Two-dimensional H in a strip of width 0.88: a lower bound from the local energy, built term by term

An electron moves in the xz plane at distance r from a nucleus of charge 1 fixed at the origin. A hard wall confines it to −0.08 ≤ z ≤ 0.8. E is the ground-state energy. In atomic units
  H = −∇²/2 + V, with V = −1/r.
A large variational calculation gives E ≈ 4.53691 (computed). The task is to prove a lower bound without a basis set.

The configurations are |z| ≤ r with −0.08 ≤ z ≤ 0.8. The lowest state is unique and has no nodes, so it is a function of r and z. With Δ = ∇²,
  |∇r|² = 1, |∇z|² = 1, ∇r·∇z = z/r, Δr = 1/r, Δz = 0.

The local energy of φ = exp(−S) is
  W = Hφ/φ = V + ΔS/2 − |∇S|²/2.
For any state ψ of this form, integration by parts gives ⟨ψ|H − W|ψ⟩ = ∫|∇ψ − ψ∇φ/φ|²/2 ≥ 0, so E ≥ inf W (Barta's inequality). Here S must be finite inside the region. It may have cusps, but no kink across a line, which would add a delta function to W. W is concave in the coefficients of S, so optimizing them is a convex problem with one constraint for each configuration, and only a few constraints are active. Adding a multiple of f to S changes W at the rate Δf/2 − ∇S·∇f. It can raise the best bound by at most its coefficient times the sum of these rates, weighted by the active constraints' Lagrange multipliers. Limits are for ε → 0⁺. Where W diverges, the constraint is that its leading coefficient is not negative, and the rates are those of that coefficient. The rates use the printed coefficients. Multipliers and optimized values are only computed. The multipliers add up to 1, apart from those where W diverges, and negligible ones are left out. “Proved” means that W ≥ the bound, with its denominators cleared, was verified rigorously for all configurations by Bernstein subdivision. Proved bounds are rounded down, and the gaps and their percentages come from the bounds and E as printed.

Start with S = αr + βz + γ ln(0.08 + z) + δ ln(0.8 − z), for which
  W = (α − 2)/(2r) − α²/2 − γ/(2(0.08 + z)²) − δ/(2(0.8 − z)²) − (β + γ/(0.08 + z) − δ/(0.8 − z))²/2 − αz(β + γ/(0.08 + z) − δ/(0.8 − z))/r.
With δ = −0.9, γ = −0.7, β = −0.93 and α = 2.01, E ≥ 1.6 is proved, which leaves a gap of 2.9 to the computed E.
At the optimum, the active constraints are:
  (1) r = 1/ε + 0.25, z = 0.25 (far away, at 90° to +z): multiplier 0.67
  (2) r = 0.61, z = 0.61 (along +z): multiplier 0.29
  (3) r = 0.006, z = −0.006 (along −z): multiplier 0.04
Constraint (1) lies on r = 1/ε + z, where
  W → −α²/2 − γ/(2(0.08 + z)²) − 25δ/(2(4 − 5z)²) − (β + γ/(0.08 + z) − 5δ/(4 − 5z))²/2.

Each new term comes from a scan of simple ones, with constants sized from the variational wave function. Every candidate in turn is added, with all the coefficients roughly optimized, and one is picked by how much of the gap it closes, with a penalty for a long Δf. The other candidates shown are sampled afterwards, favouring those that gain, but leaving out any that beat it or nearly tie. Pairs of the candidates shown are tried too, though some may be skipped. A pair is kept only if it looks clearly better than those tried that include the term picked and have no tiny coefficient. The search also tries dropping a term that it added earlier, or changing any constant in it. These tries are reported only when they are adopted.

Round 1. About 50 candidates are tried for a term ηf, including these:
  f = ln(0.2 + r²), Δf = 20/(1 + 5r²)².
  f = 1/(0.3 + r + z), Δf = −1/(r(0.3 + r + z)²) + 4/(0.3 + r + z)³ + 4z/(r(0.3 + r + z)³).
  f = ln(0.2 + r), Δf = 5/(r(1 + 5r)²).
  f = z³/(0.5 + r)², Δf = 6z/(0.5 + r)² − 14z³/(r(0.5 + r)³) + 6z³/(0.5 + r)⁴.
  f = rz, Δf = 3z/r. It makes ε²W → −η²/2 at r = 1/ε, z = 0, so η = 0.
  f = z⁴, Δf = 12z².
With all the coefficients optimized again:
  f | rates at (1), (2), (3) | weighted sum | best η | bound
  ln(0.2 + r²) | 0, −9.0, 9.3 | −2.2 | −0.44 | 2.43
  1/(0.3 + r + z) | 0, 4.9, −930 | −36 | −0.10 | 3.37
  ln(0.2 + r) | 0, −5.7, 340 | 12 | 0.25 | 2.91
  z³/(0.5 + r)² | 0, −2.7, −0.064 | −0.79 | −0.83 | 2.30
  z⁴ | 0.46, −2.1, 0.00021 | −0.30 | −0.30 | 1.76
Keep 1/(0.3 + r + z), so that S = αr + βz + γ ln(0.08 + z) + δ ln(0.8 − z) + η/(0.3 + r + z).
With η = −0.1, δ = −1, γ = −0.92, β = −0.9 and α = 1.2, E ≥ 3.35 is proved, which leaves a gap of 1.2.
At the optimum, the active constraints are:
  (1) r = 0.39, z = 0.39 (along +z): multiplier 0.79
  (2) r = 1/ε + 0.21, z = 0.21 (far away, at 90° to +z): multiplier 0.19
  (3) r = 0.03, z = −0.03 (along −z): multiplier 0.02
  (4) r = 0.8, z = 0.8 − ε (at the wall, along +z): ε²W → −δ²/2 − δ/2, multiplier 3.8
Constraint (1) lies on r = z, where
  W = (α − 2)/(2z) − γ/(2(0.08 + z)²) − η/(2z(0.3 + 2z)²) + 4η/(0.3 + 2z)³ − 25δ/(2(4 − 5z)²) − (α + β + γ/(0.08 + z) − 2η/(0.3 + 2z)² − 5δ/(4 − 5z))²/2.

Round 2. About 45 candidates are tried for a term ζf, including these:
  f = z/(1 + r²), Δf = −8z/(1 + r²)³.
  f = 1/(1 + r − z), Δf = −1/(r(1 + r − z)²) + 4/(1 + r − z)³ − 4z/(r(1 + r − z)³).
  f = z²/(0.5 + r)², Δf = 2/(0.5 + r)² − 10z²/(r(0.5 + r)³) + 6z²/(0.5 + r)⁴.
  f = rz. It makes ε²W → −ζ²/2 at r = 1/ε, z = 0, so ζ = 0.
  f = z²/(0.2 + r)², Δf = 2/(0.2 + r)² − 10z²/(r(0.2 + r)³) + 6z²/(0.2 + r)⁴.
With all the coefficients optimized again:
  f | rates at (1), (2), (3), (4) | weighted sum | best ζ | bound
  z/(1 + r²) | −1.6, 0, 19, 0 | −0.88 | −1.2 | 4.01
  1/(1 + r − z) | −1.3, 0, 23, 0 | −0.57 | −0.19 | 3.47
  z²/(0.5 + r)² | −1.3, 0, −1.3, 0 | −1.1 | −0.26 | 3.58
  z²/(0.2 + r)² | −3.6, 0, −11, 0 | −3.1 | −0.22 | 3.62
Keep z/(1 + r²), so that S = αr + βz + γ ln(0.08 + z) + δ ln(0.8 − z) + η/(0.3 + r + z) + ζz/(1 + r²).
With ζ = −1.2, η = −0.15, δ = −1, γ = −0.948, β = 0.14 and α = 0.925, E ≥ 3.99 is proved, which leaves a gap of 0.55.
At the optimum, the active constraints are:
  (1) r = 0.899, z = 0.363 (at 66° to +z): multiplier 0.66
  (2) r = 0.223, z = 0.223 (along +z): multiplier 0.26
  (3) r = 0.63, z = 0.63 (along +z): multiplier 0.07
  (4) r = 0.038, z = −0.038 (along −z): multiplier 0.01
  (5) r = 0.8, z = 0.8 − ε (at the wall, along +z): ε²W → −δ²/2 − δ/2, multiplier 3.1
Constraint (4) lies on r = −z, where
  W = −(9α − 100η − 18)/(18z) − 4ζz/(1 + z²)² + 4ζz³/(1 + z²)³ − γ/(2(0.08 + z)²) − 25δ/(2(4 − 5z)²) − (α − β − ζ/(1 + z²) + 2ζz²/(1 + z²)² − γ/(0.08 + z) + 5δ/(4 − 5z))²/2.

Round 3. About 45 candidates are tried for a term κf, including these:
  f = ln(0.3 + r + z), Δf = 1/(r(0.3 + r + z)) − 2/(0.3 + r + z)² − 2z/(r(0.3 + r + z)²).
  f = z³/(0.5 + r)².
  f = 1/(1 + r + z), Δf = −1/(r(1 + r + z)²) + 4/(1 + r + z)³ + 4z/(r(1 + r + z)³).
  f = z³/(2 + r)², Δf = 6z/(2 + r)² − 14z³/(r(2 + r)³) + 6z³/(2 + r)⁴.
With all the coefficients optimized again:
  f | rates at (1), (2), (3), (4), (5) | weighted sum | best κ | bound
  ln(0.3 + r + z) | −1.0, 1.6, −7.2, 44, 0 | −0.31 | −0.48 | 4.09
  z³/(0.5 + r)² | 0.46, 0.67, −3.1, 0.0022, 0 | 0.26 | 0.15 | 4.03
  1/(1 + r + z) | 0.38, −0.54, 2.3, −13, 0 | 0.14 | 0.93 | 4.08
  z³/(2 + r)² | 0.11, 0.13, −0.64, −0.0022, 0 | 0.062 | 0.69 | 4.03
Keep ln(0.3 + r + z), so that S = αr + βz + γ ln(0.08 + z) + δ ln(0.8 − z) + η/(0.3 + r + z) + ζz/(1 + r²) + κ ln(0.3 + r + z).
With κ = −0.48, ζ = −0.6, η = −0.27, δ = −1, γ = −0.955, β = −0.02 and α = 1.37, E ≥ 4.07 is proved, which leaves a gap of 0.47.
At the optimum, the active constraints are:
  (1) r = 1.092, z = 0.343 (at 72° to +z): multiplier 0.53
  (2) r = 0.17, z = 0.17 (along +z): multiplier 0.22
  (3) r = 0.55, z = 0.55 (along +z): multiplier 0.21
  (4) r = 1/ε + 0.36, z = 0.36 (far away, at 90° to +z): multiplier 0.03
  (5) r = 0.041, z = −0.041 (along −z): multiplier 0.01
  (6) r = 0.8, z = 0.8 − ε (at the wall, along +z): ε²W → −δ²/2 − δ/2, multiplier 3.3

Round 4. About 40 candidates are tried for a term νf, including these:
  f = z⁴.
  f = rz. It makes ε²W → −ν²/2 at r = 1/ε, z = 0, so ν = 0.
  f = 1/(1 + r − z).
  f = ln(1 + r − z), Δf = 1/(r(1 + r − z)) − 2/(1 + r − z)² + 2z/(r(1 + r − z)²).
  f = z², Δf = 2.
With all the coefficients optimized again:
  f | rates at (1), (2), (3), (4), (5), (6) | weighted sum | best ν | bound
  z⁴ | 0.73, 0.21, −0.30, 0.76, 0.0031, 0 | 0.39 | 0.12 | 4.12
  1/(1 + r − z) | 0.52, −2.9, −0.91, 0, 36, 0 | −0.19 | −0.11 | 4.11
  ln(1 + r − z) | −0.68, 2.9, 0.91, 0, −37, 0 | 0.099 | 0.21 | 4.11
  z² | 1.1, 1.5, −2.5, 0.94, −1.1, 0 | 0.41 | 0.16 | 4.13
Keep z², so that S = αr + βz + γ ln(0.08 + z) + δ ln(0.8 − z) + η/(0.3 + r + z) + ζz/(1 + r²) + κ ln(0.3 + r + z) + νz².
With ν = 0.16, κ = −0.48, ζ = −0.4, η = −0.26, δ = −1, γ = −0.938, β = −0.35 and α = 1.41, E ≥ 4.11 is proved, which leaves a gap of 0.43.
At the optimum, the active constraints are:
  (1) r = 0.56, z = 0.56 (along +z): multiplier 0.351
  (2) r = 0.93, z = 0.28 (at 72° to +z): multiplier 0.3
  (3) r = 0.22, z = 0.154 (at 46° to +z): multiplier 0.25
  (4) r = 0.17, z = 0.17 (along +z): multiplier 0.07
  (5) r = 1/ε + 0.33, z = 0.33 (far away, at 90° to +z): multiplier 0.02
  (6) r = 0.038, z = −0.038 (along −z): multiplier 0.009
  (7) r = 0.8, z = 0.8 − ε (at the wall, along +z): ε²W → −δ²/2 − δ/2, multiplier 1.9

Round 5. Try other constants in the term ln(0.3 + r + z), written as ln(k + r + z):
  k = 0.05: 4.21
  k = 1: 4.11
  k = 2: 4.09
Keep k = 0.05, so that S = αr + βz + γ ln(0.08 + z) + δ ln(0.8 − z) + η/(0.3 + r + z) + ζz/(1 + r²) + κ ln(0.05 + r + z) + νz².
With ν = 0.16, κ = 0.13, ζ = −0.9, η = 0.016, δ = −1, γ = −0.968, β = −0.205 and α = 0.878, E ≥ 4.19 is proved, which leaves a gap of 0.35.
At the optimum, the active constraints are:
  (1) r = 0.356, z = 0.186 (at 59° to +z): multiplier 0.346
  (2) r = 0.58, z = 0.58 (along +z): multiplier 0.32
  (3) r = 0.684, z = 0.285 (at 65° to +z): multiplier 0.27
  (4) r = 0.2, z = 0.2 (along +z): multiplier 0.05
  (5) r = 0.036, z = 0.036 (along +z): multiplier 0.01
  (6) r = 0.051, z = −0.051 (along −z): multiplier 0.004
  (7) r = 0.8, z = 0.8 − ε (at the wall, along +z): ε²W → −δ²/2 − δ/2, multiplier 1.6

Round 6. About 45 candidates are tried for a term τf, including these:
  f = 1/(3 + r + z), Δf = −1/(r(3 + r + z)²) + 4/(3 + r + z)³ + 4z/(r(3 + r + z)³).
  f = ln(0.3 + r² − z²), Δf = 2/(0.3 + r² − z²) − 4r²/(0.3 + r² − z²)² + 4z²/(0.3 + r² − z²)².
  f = z²/(0.2 + r²), Δf = 2/(0.2 + r²) − 12z²/(0.2 + r²)² + 8r²z²/(0.2 + r²)³.
  f = z³/(2 + r)².
  f = z⁴.
  f = z/(0.5 + r²), Δf = −32z/(1 + 2r²)³.
With all the coefficients optimized again:
  f | best τ | bound
  1/(3 + r + z) | 5.7 | 4.23
  ln(0.3 + r² − z²) | 0.16 | 4.27
  z²/(0.2 + r²) | 0.051 | 4.22
  z³/(2 + r)² | −4.9 | 4.28
  z⁴ | no gain (meaning under about 1% of what is left to gain)
  z/(0.5 + r²) | 0.22 | 4.23
Keep z³/(2 + r)², so that S = αr + βz + γ ln(0.08 + z) + δ ln(0.8 − z) + η/(0.3 + r + z) + ζz/(1 + r²) + κ ln(0.05 + r + z) + νz² + τz³/(2 + r)².
With τ = −5, ν = 0.95, κ = 0.2, ζ = −0.9, η = 0.044, δ = −1, γ = −0.96, β = −0.56 and α = 0.842, E ≥ 4.27 is proved, which leaves a gap of 0.27.
At the optimum, the active constraints are:
  (1) r = 0.522, z = 0.522 (along +z): multiplier 0.351
  (2) r = 0.665, z = 0.426 (at 50° to +z): multiplier 0.34
  (3) r = 0.254, z = 0.113 (at 64° to +z): multiplier 0.3
  (4) r = 0.06, z = 0.02 (at 71° to +z): multiplier 0.007
  (5) r = 0.053, z = −0.053 (along −z): multiplier 0.002
  (6) r = 0.8, z = 0.8 − ε (at the wall, along +z): ε²W → −δ²/2 − δ/2, multiplier 2.8

Round 7. The term 1/(0.3 + r + z) now adds little, as the others alone can reach 4.276.
Drop it, so that S = αr + βz + γ ln(0.08 + z) + δ ln(0.8 − z) + ζz/(1 + r²) + κ ln(0.05 + r + z) + νz² + τz³/(2 + r)².
With τ = −5, ν = 0.96, κ = 0.13, ζ = −0.9, δ = −1, γ = −0.947, β = −0.53 and α = 0.87, E ≥ 4.26 is proved, which leaves a gap of 0.28.
At the optimum, the active constraints are:
  (1) r = 0.658, z = 0.436 (at 49° to +z): multiplier 0.347
  (2) r = 0.523, z = 0.523 (along +z): multiplier 0.33
  (3) r = 0.252, z = 0.117 (at 62° to +z): multiplier 0.32
  (4) r = 0.048, z = −0.048 (along −z): multiplier 0.003
  (5) r = 0.8, z = 0.8 − ε (at the wall, along +z): ε²W → −δ²/2 − δ/2, multiplier 2.8

Round 8. About 40 candidates are tried for a term ηf, including these:
  f = ln(1 + r²), Δf = 4/(1 + r²)².
  f = z/(0.2 + r), Δf = 2z/(0.2 + r)³ − 3z/(r(0.2 + r)²).
  f = ln(1 + r − z).
  f = ln(0.1 + r² − z²), Δf = 2/(0.1 + r² − z²) − 4r²/(0.1 + r² − z²)² + 4z²/(0.1 + r² − z²)².
  f = ln(1 + r² − z²), Δf = 2/(1 + r² − z²) − 4r²/(1 + r² − z²)² + 4z²/(1 + r² − z²)².
With all the coefficients optimized again:
  f | rates at (1), (2), (3), (4), (5) | weighted sum | best η | bound
  ln(1 + r²) | −0.38, −0.95, 2.1, −0.96, 0 | 0.22 | 0.24 | 4.315
  z/(0.2 + r) | −1.1, −2.5, 5.5, 120, 0 | 0.91 | 0.074 | 4.305
  ln(1 + r − z) | 0.13, 0.96, −1.2, −48, 0 | −0.17 | −0.40 | 4.310
  ln(0.1 + r² − z²) | −4.0, 10, −1.0, 10, 0 | 1.6 | 0.0031 | 4.279
  ln(1 + r² − z²) | −0.27, 1, 0.40, 1, 0 | 0.37 | 0.38 | 4.372
Keep ln(1 + r² − z²), so that S = αr + βz + γ ln(0.08 + z) + δ ln(0.8 − z) + ζz/(1 + r²) + κ ln(0.05 + r + z) + νz² + τz³/(2 + r)² + η ln(1 + r² − z²).
With η = 0.4, τ = −3.7, ν = 1.19, κ = 0.144, ζ = −0.35, δ = −1, γ = −0.96, β = −1.03 and α = 0.753, E ≥ 4.366 is proved, which leaves a gap of 0.17.

In all, S = 0.753r − 1.03z − 0.96 ln(0.08 + z) − ln(0.8 − z) − 0.35z/(1 + r²) + 0.144 ln(0.05 + r + z) + 1.19z² − 3.7z³/(2 + r)² + 0.4 ln(1 + r² − z²)
gives E ≥ 4.366. The gap is 5.8% of the first one. Optimized, all the terms give 4.372, and leaving out one that was added earlier would give:
  without z/(1 + r²): 4.28
  without ln(0.05 + r + z): 2.82
  without z²: 4.17
  without z³/(2 + r)²: 4.26